TM gap above band 3 of a hexagonal photonic crystal of round rods, with plane group p3

Light in the plane of an infinite crystal obeys −∇²E = (2πν)² εE, for the field perpendicular to the plane, where ν is 1 over the vacuum wavelength. The cell is spanned by two unit vectors 120° apart. With centres in fractional coordinates, ε = 9 in discs of radius 0.1 centred at (0.35, 1/60), (2/3, 0.65) and (59/60, 1/3); ε = 9 in a disc of radius 0.07 centred at (1/3, 2/3); and ε = 1 elsewhere. Bound max ν₃(k) and min ν₄(k) over the Brillouin zone.

Bounds, including that on |k|, are rounded outwards (lower ones down, upper ones up). So are the percentages that bound gap/midgap, which come from the printed bounds on ν.

Wave vectors are listed in the reciprocal basis, so exp(2πi G·r) is periodic for integers G = (h, j), and |G|² = (4/3)[h² + hj + j²]. The discs fill f = 3×π×0.1²/(√3/2) ≈ 0.1088 and π×0.07²/(√3/2) ≈ 0.01778 of the cell. So ε has mean 2.013 and Fourier coefficients 8 × Σ f F S, where F = 2J₁(x)/x at x = 2π|G| × radius, and S is the mean of exp(−2πi G·r) over the centres. These are the first few, with each entry calculated from unrounded values:

G | G² | x | F | S | coefficient
(1, 0) | 4/3 | 0.73, 0.51 | 0.936, 0.968 | −0.031 + 0.054i, −0.5 − 0.866i | −0.094 − 0.075i
(1, 1) | 4 | 1.26, 0.88 | 0.815, 0.906 | −0.494 − 0.857i, 1 | −0.222 − 0.608i
(2, 0) | 16/3 | 1.45, 1.02 | 0.759, 0.876 | 0.056 + 0.098i, −0.5 + 0.866i | −0.025 + 0.172i
(1, 2) | 28/3 | 1.92, 1.34 | 0.605, 0.791 | −0.118 + 0.116i, −0.5 + 0.866i | −0.118 + 0.158i
(2, 1) | 28/3 | 1.92, 1.34 | 0.605, 0.791 | 0.159 + 0.044i, −0.5 − 0.866i | 0.028 − 0.074i
(3, 0) | 12 | 2.18, 1.52 | 0.514, 0.737 | 0.967, 1 | 0.538
(2, 2) | 16 | 2.51, 1.76 | 0.393, 0.660 | −0.481 + 0.827i, 1 | −0.071 + 0.283i

Write [g] for a function's matrix in the kept plane waves. Ritz's method, with [ε], gives upper bounds. By Cauchy–Schwarz, multiplication by a positive g is at least the operator that is [1/g]⁻¹ on those waves and 0 on the rest. Apply that to g = c − ε, with a constant c > 9. The omitted waves then decouple and see ε = c. So replacing [ε] by c − [1/g]⁻¹ gives lower bounds, so long as each omitted wave has |k + G|² ≥ cν².

Symmetry and time reversal leave 1/6 of the zone, a triangle with corners Γ = (0, 0), K′ = (2/3, −1/3) and K = (1/3, 1/3). There |k| ≤ 0.667, so c = (least omitted |G| − 0.667)²/0.8², rounded down, serves up to ν = 0.8. Where a coarse search puts the edges:

waves | next G² | c | ν₃ at Γ | ν₄ at (1/6, −1/12) | time
13 | 16/3 | 4.21 | ≤ 0.636, no lower bound | ≤ 0.786, no lower bound | 4 ms
43 | 52/3 | 19.1 | [0.562, 0.592] | [0.694, 0.754] | 13 ms
121 | 48 | 61.2 | [0.5827, 0.5864] | [0.7320, 0.7376] | 57 ms
349 | 388/3 | 179 | [0.58530, 0.58597] | [0.7353, 0.7366] | 0.8 s

With 349 waves, the symmetry points and corners have:

k | vacuum ν² | ν₃ | ν₄
Γ | 0, 4/3 (×6) | [0.585, 0.586] | [0.736, 0.738]
M = (1/2, 0) | 1/3 (×2), 1 (×2) | [0.554, 0.555] | [0.736, 0.738]
K′ | 4/9 (×3), 16/9 (×3) | [0.455, 0.456] | [0.751, 0.753]

The quadratic form is convex in k. So on a triangle, the top Ritz value in the centre's three lowest states is greatest at a corner, and bounds ν₃ from above. Five triangles give ν₃ ≤ 0.6170:

corners | its ν there
Γ, (1/3, −1/6), (1/6, 1/6) | 0.6170, 0.5760, 0.5760
(1/6, 1/6), (1/3, −1/6), (1/3, 1/12) | 0.5639, 0.5880, 0.5554
(1/6, 1/6), (1/3, 1/12), K | 0.5539, 0.5612, 0.4676
(1/3, −1/6), (1/2, 0), K | 0.6086, 0.5598, 0.5304
(1/3, −1/6), K′, (1/2, 0) | 0.5608, 0.4708, 0.5862

For ν₄, take the lower-bound form, replace it by its tangent in k at the centre, and add a large penalty, of rank three, on its own three lowest states there. The least eigenvalue is then at most ν₄², and concave in k, so it's least at a corner. Five triangles give ν₄ ≥ 0.6975:

corners | its ν there
Γ, (1/3, −1/6), (1/6, 1/6) | 0.7202, 0.7189, 0.7192
(1/6, 1/6), (1/3, −1/6), (1/3, 1/12) | 0.7271, 0.7152, 0.7335
(1/6, 1/6), (1/3, 1/12), K | 0.7320, 0.7323, 0.7423
(1/3, −1/6), (1/2, 0), K | 0.6975, 0.7313, 0.7177
(1/3, −1/6), K′, (1/2, 0) | 0.7282, 0.7420, 0.7154

Now bisect the worst cell repeatedly, each half keeping its parent's bound if that is better.

triangles | max ν₃ ≤ | min ν₄ ≥ | gap/midgap ≥ | time
1 + 1 | 0.6886 | 0.6814 | not proved | 0.3 s
5 + 5 | 0.6170 | 0.6975 | 12.2% | 2.2 s
20 + 20 | 0.5862 | 0.7265 | 21.3% | 10 s
80 + 80 | 0.5860 | 0.7341 | 22.4% | 42 s
80 + 240 | 0.5860 | 0.7350 | 22.5% | 110 s

So 0.5860 < ν < 0.7350 has no TM mode. Conversely ν₃ ≥ 0.5853 at Γ and ν₄ ≤ 0.7366 at (1/4, 0), which encloses both edges and limits the ratio to 22.9%. Before rounding, the cutoff's uncertainty in those two levels makes up 84% of the enclosures' combined width. Those two Ritz states hold 88% and 77% of their electric energy where ε = 9.

TE modes fill this gap: band 2 runs from below 0.527 at M = (1/2, 0) to above 0.799 at Γ.

With 151 waves and other sizes:

radius | max ν₃ | min ν₄
0.085, 0.055 | [0.635, 0.641] | [0.810, 0.820]
0.095, 0.065 | [0.598, 0.604] | [0.754, 0.763]
0.105, 0.075 | [0.566, 0.571] | [0.704, 0.712]
0.115, 0.085 | [0.539, 0.544] | [0.661, 0.667]

Raising ε anywhere lowers every frequency, so 0.641 < ν < 0.661 stays free of TM modes even if each radius errs independently by up to 0.015.